Frenkel–Kontorova chain in the potential 0.4(1 − cos 2x) + 0.1(1 − cos 3x)

An infinite classical chain has atoms at real positions xᵢ, measured as phases of the substrate (radians in H), and H = Σ [W(xᵢ₊₁ − xᵢ) + V(xᵢ)], with W(d) = (d − a)²/2 and V(x) = 0.4(1 − cos 2x) + 0.1(1 − cos 3x). Bound the least energy per site, E₀, over all configurations and mean spacings, for a = 30°, 70°, 90°, 115°, 145° and 155°.

Bounds are rounded outwards (lower ones down, upper ones up). Gaps come from the printed bounds.

Give the link from x to y the energy W(y − x) + (V(x) + V(y))/2 + u(y) − u(x). For any bounded u the last two terms telescope, so the cheapest link bounds E₀ from below. The symmetry (x, y) → (−y, −x) allows an odd u, so take u = Σ bₘ sin mx, with m = 1 to n. A linear program chooses the bₘ, and interval arithmetic on a refined grid, with a bound on the curvature between its points, proves each minimum. By periodicity only |y − x − a| ≤ π matters.

For a = 30°, the trial state, from a search of periodic ones, has every x = 0°. It gives E₀ ≤ 0.13708, while states with mean steps of 51.4° and 60° lie 255% and 307% higher (such comparisons use unrounded energies, and omit rivals with periods over 7 sites, which can lie closer or slightly lower). With u = 0 a cheapest link runs from about −9° to 9°, and changes sin x by 0.31, which a chain cannot do on average. Percentages are relative to the upper bound.

n | bₘ | lower bound | gap
0 | – | 0.0523 | 62%
1 | 0.215 | 0.1076 | 22%
2 | 0.337, 0.090 | 0.13706 | 0.015%

For a = 70°, the trial state takes x = 23.8°, 121.6°, 180°, 238.4°, 336.2° and repeats 360° further on, a mean step of 72°. It gives E₀ ≤ 0.42221, while states with mean steps of 60° and 90° lie 3.4% and 11% higher. With u = 0 a cheapest link runs from about −23° to 23°, and changes sin x by 0.78.

n | bₘ | lower bound | gap
0 | – | 0.274 | 35%
1 | 0.023 | 0.291 | 31%
2 | 0.038, 0.071 | 0.3979 | 5.8%
3 | 0.0847, 0.0776, −0.0197 | 0.4038 | 4.4%
5 | not listed | 0.42027 | 0.46%
8 | not listed | 0.42217 | 0.0095%

For a = 90°, the trial state takes x = 28.1°, 139.6°, 220.4°, 331.9° and repeats 360° further on, a mean step of 90°. It gives E₀ ≤ 0.40783, while states with mean steps of 102.9° and 72° lie 7.0% and 15% higher. With u = 0 a cheapest link runs from about 17° to 126°, and changes sin x by 0.52.

n | bₘ | lower bound | gap
0 | – | 0.3719 | 8.8%
1 | 0.0117 | 0.3779 | 7.3%
2 | −0.0210, −0.0174 | 0.3843 | 5.8%
3 | 0.06686, 0.00384, −0.05190 | 0.40636 | 0.36%
5 | not listed | 0.40781 | 0.0049%

For a = 115°, the trial state takes x = 0°, 131.9°, 228.1° and repeats 360° further on, a mean step of 120°. It gives E₀ ≤ 0.35494, while states with mean steps of 102.9° and 144° lie 22% and 34% higher. With u = 0 a cheapest link runs from about 12° to 142°, and changes sin x by 0.41.

n | bₘ | lower bound | gap
0 | – | 0.242 | 32%
1 | 0.157 | 0.2757 | 22%
2 | −0.0336, −0.1062 | 0.35440 | 0.15%

For a = 145°, the trial state takes x = 0°, 180° and repeats 360° further on, a mean step of 180°. It gives E₀ ≤ 0.28658, while states with mean steps of 154.3° and 144° lie 15% and 22% higher. With u = 0 a cheapest link runs from about 6° to 159°, and changes sin x by 0.25.

n | bₘ | lower bound | gap
0 | – | 0.140 | 51%
1 | 0.1 | 0.152 | 47%
2 | −0.033, −0.265 | 0.28089 | 2.0%
3 | −0.06505, −0.28456, 0.02388 | 0.28595 | 0.22%
5 | not listed | 0.28656 | 0.0070%

For a = 155°, the trial state takes x = 0°, 180° and repeats 360° further on, a mean step of 180°. It gives E₀ ≤ 0.19520, while states with mean steps of 154.3° and 144° lie 62% and 88% higher. With u = 0 a cheapest link runs from about 4° to 165°, and changes sin x by 0.19.

n | bₘ | lower bound | gap
0 | – | 0.1205 | 38%
1 | 0.07 | 0.1270 | 35%
2 | 0, −0.22 | 0.19518 | 0.010%

The lower bounds took 6 s.